Cutting a benzenoid C₂₆H₁₆ cation of six rings into fragments: lower bounds in the extended Hubbard model

The neutral parent is C₂₆H₁₆, with the SMILES c1ccc2cc3c(cc2c1)c1ccccc1c1cc2ccccc2cc13. Its 26 carbons, numbered in that order, have one π orbital each, and the 31 bonds are 1–2–…–10, 11–12–…–26, 1–10, 4–9, 6–26, 7–11, 11–16, 17–26 and 19–24. The Hamiltonian is H = −t Σ hᵢⱼ + U Σ nᵢ↑nᵢ↓ + V Σ (nᵢ − 1)(nⱼ − 1), where hᵢⱼ = Σσ (c†ᵢσ cⱼσ + h.c.) hops along a bond. Here t = 1, U = 3 and V = 0.5 on the bonds, so energies are in units of t.

We bound E₀, the lowest energy of this finite lattice model with 25 π electrons, using interacting pieces of at most six atoms.

Bounds are rounded outwards (lower ones down, upper ones up). Gaps and percentages come from the printed numbers.

From above, the best determinant found gives −20.968 and a matrix-product state of bond dimension 300 gives E₀ ≤ −23.395, with a hopping energy of −33.4. For a lower bound, put xᵢ = nᵢ − 1 and qᵢ = xᵢ²/2. Since Σxᵢ = −1, the on-site terms equal 3Σqᵢ − 1.5, and any multiple μ(Σxᵢ + 1) can be subtracted. If H is cut into pieces, E₀ is at least the sum of their lowest eigenvalues, each taken over all electron numbers N and spins S (Anderson's bound).

Start with the bonds. Each term is shared equally among those of the 31 pieces that contain it. Here μ = −2.4, which leaves a constant of 0.9. Like pieces share a row.

piece | how many | N, S | energy ≥
−h₁₂ + 1.5(q₁ + q₂) + 1.2(x₁ + x₂) + 0.5x₁x₂ | 9 | 2, 0 | −1.562
−h₃₄ + 1.5q₃ + q₄ + 1.2x₃ + 0.8x₄ + 0.5x₃x₄ | 14 | 2, 0 | −1.687
−h₄₉ + q₄ + q₉ + 0.8(x₄ + x₉) + 0.5x₄x₉ | 8 | 2, 0 | −1.766

So E₀ ≥ 0.9 − 9×1.562 − 14×1.687 − 8×1.766 = −50.904. The pieces' ground states disagree: ⟨q₃⟩ is 0.189 in {2, 3} but 0.211 in {3, 4} (the symmetry-averaged trial state has 0.162). Moving a little of a term to the piece where it contributes the higher energy raises the sum.

The next table tunes the shares, then adds a free-electron piece that spans the whole graph (its minimum is −Σ|one-electron levels|), and then lets overlapping pieces trade terms Sᵢ·Sⱼ, xᵢxⱼ and longer hops that cancel in the sum. Each entry has its own tuned μ.

pieces | how many | atoms in each | equal | tuned | free piece | trades | gap/hopping energy | seconds
bonds | 31 | 2 | −50.75 | −50.29 | −33.69 | −33.69 | 31% | 4.2
stars (an atom and its neighbours) | 26 | 3–4 | −30.75 | −28.00 | −27.91 | −27.57 | 13% | 6.7
connected triples | 46 | 3 | −34.38 | −32.35 | −29.75 | −29.30 | 18% | 9.7
hexagons | 6 | 6 | −29.31 | −29.08 | −27.45 | −27.11 | 11% | 20
connected sets of four | 79 | 4 | −34.43 | −27.57 | −27.47 | −26.48 | 9.2% | 85
bonds with all their neighbours | 31 | 4–6 | −30.58 | −27.07 | −27.00 | −25.49 | 6.3% | 91

For the bonds with all their neighbours, the three steps remove 49%, 1% and 21% of the equal shares' gap. The connected sets of four end above the hexagons, although the latter have up to six atoms.

Here is a whole certificate on the hexagons, with the shares from the column “free piece” rounded. Here μ = −1, which leaves a constant of −0.5. Copies are images under the twofold symmetry of H. A piece's slack is its mean in the symmetry-averaged trial state less its bound.

piece | copies | N, S | energy ≥ | slack
−h₁₂ − 0.9(h₁,₁₀ + h₂₃) − 0.6(h₃₄ + h₉,₁₀) − 0.3h₄₉ + 3(q₁ + q₂ + q₃ + q₁₀) + 1.7q₄ + 1.8q₉ + 0.9(x₁ + x₃ + x₁₀) + x₂ + 0.5(x₄ + x₉) + 0.5(x₁x₂ + x₁x₁₀ + x₂x₃ + x₃x₄ + x₉x₁₀) + 0.3x₄x₉ | 2 | 6, 0 | −3.210 | 0.364
−0.5(h₄₅ + h₅₆ + h₇₈ + h₈₉) − 0.3h₄₉ − 0.2h₆₇ + 1.3q₄ + 3(q₅ + q₈) + 1.8q₆ + 1.7q₇ + 1.2q₉ + 0.4(x₄ + x₉) + 0.9(x₅ + x₈) + 0.5(x₆ + x₇) + 0.5(x₄x₅ + x₅x₆ + x₇x₈ + x₈x₉) + 0.2x₄x₉ + 0.4x₆x₇ | 2 | 6, 0 | −1.665 | 0.585
−0.2(h₆₇ + h₆,₂₆ + h₇,₁₁ + h₁₁,₁₆ + h₁₆,₁₇ + h₁₇,₂₆) + 1.2(q₆ + q₂₆) + 1.3(q₇ + q₁₇) + 0.9(q₁₁ + q₁₆) + 0.4(x₆ + x₇ + x₁₁ + x₁₆ + x₁₇ + x₂₆) + 0.1(x₆x₇ + x₁₇x₂₆) + 0.5(x₆x₂₆ + x₇x₁₁ + x₁₆x₁₇) | 1 | 5, 1/2 | −0.740 | 0.667
−0.6(h₁₁,₁₂ + h₁₅,₁₆) − 0.3h₁₁,₁₆ − 0.9(h₁₂,₁₃ + h₁₄,₁₅) − h₁₃,₁₄ + 2.1(q₁₁ + q₁₆) + 3(q₁₂ + q₁₃ + q₁₄ + q₁₅) + 0.5(x₁₁ + x₁₆) + 0.9(x₁₂ + x₁₅) + x₁₃ + x₁₄ + 0.5(x₁₁x₁₂ + x₁₁x₁₆ + x₁₂x₁₃ + x₁₃x₁₄ + x₁₄x₁₅ + x₁₅x₁₆) | 1 | 6, 0 | −3.139 | 0.326
−0.1(h₁,₁₀ + h₂₃ + h₁₂,₁₃ + h₁₄,₁₅ + h₂₀,₂₁ + h₂₂,₂₃) − 0.4(h₃₄ + h₄₉ + h₉,₁₀ + h₁₁,₁₂ + h₁₅,₁₆ + h₁₉,₂₀ + h₁₉,₂₄ + h₂₃,₂₄) − 0.5(h₄₅ + h₅₆ + h₇₈ + h₈₉ + h₁₁,₁₆ + h₁₇,₁₈ + h₁₈,₁₉ + h₂₄,₂₅ + h₂₅,₂₆) − 0.6(h₆₇ + h₁₇,₂₆) − 0.8(h₆,₂₆ + h₇,₁₁ + h₁₆,₁₇) + 0.1(x₁ + x₃ + x₄ + x₅ + x₆ + x₇ + x₈ + x₉ + x₁₀ + x₁₁ + x₁₂ + x₁₅ + x₁₆ + x₁₇ + x₁₈ + x₁₉ + x₂₀ + x₂₁ + x₂₃ + x₂₄ + x₂₅ + x₂₆) | 1 | free | −13.578 | 1.419

So E₀ ≥ −0.5 − 2×3.210 − 2×1.665 − 0.740 − 3.139 − 13.578 = −27.707. The slacks of all copies add up to 4.310, which is this certificate's gap up to rounding, and 33% of that lies in the free piece. The best entry in the table of all the cuts gives −25.49 ≤ E₀ ≤ −23.395.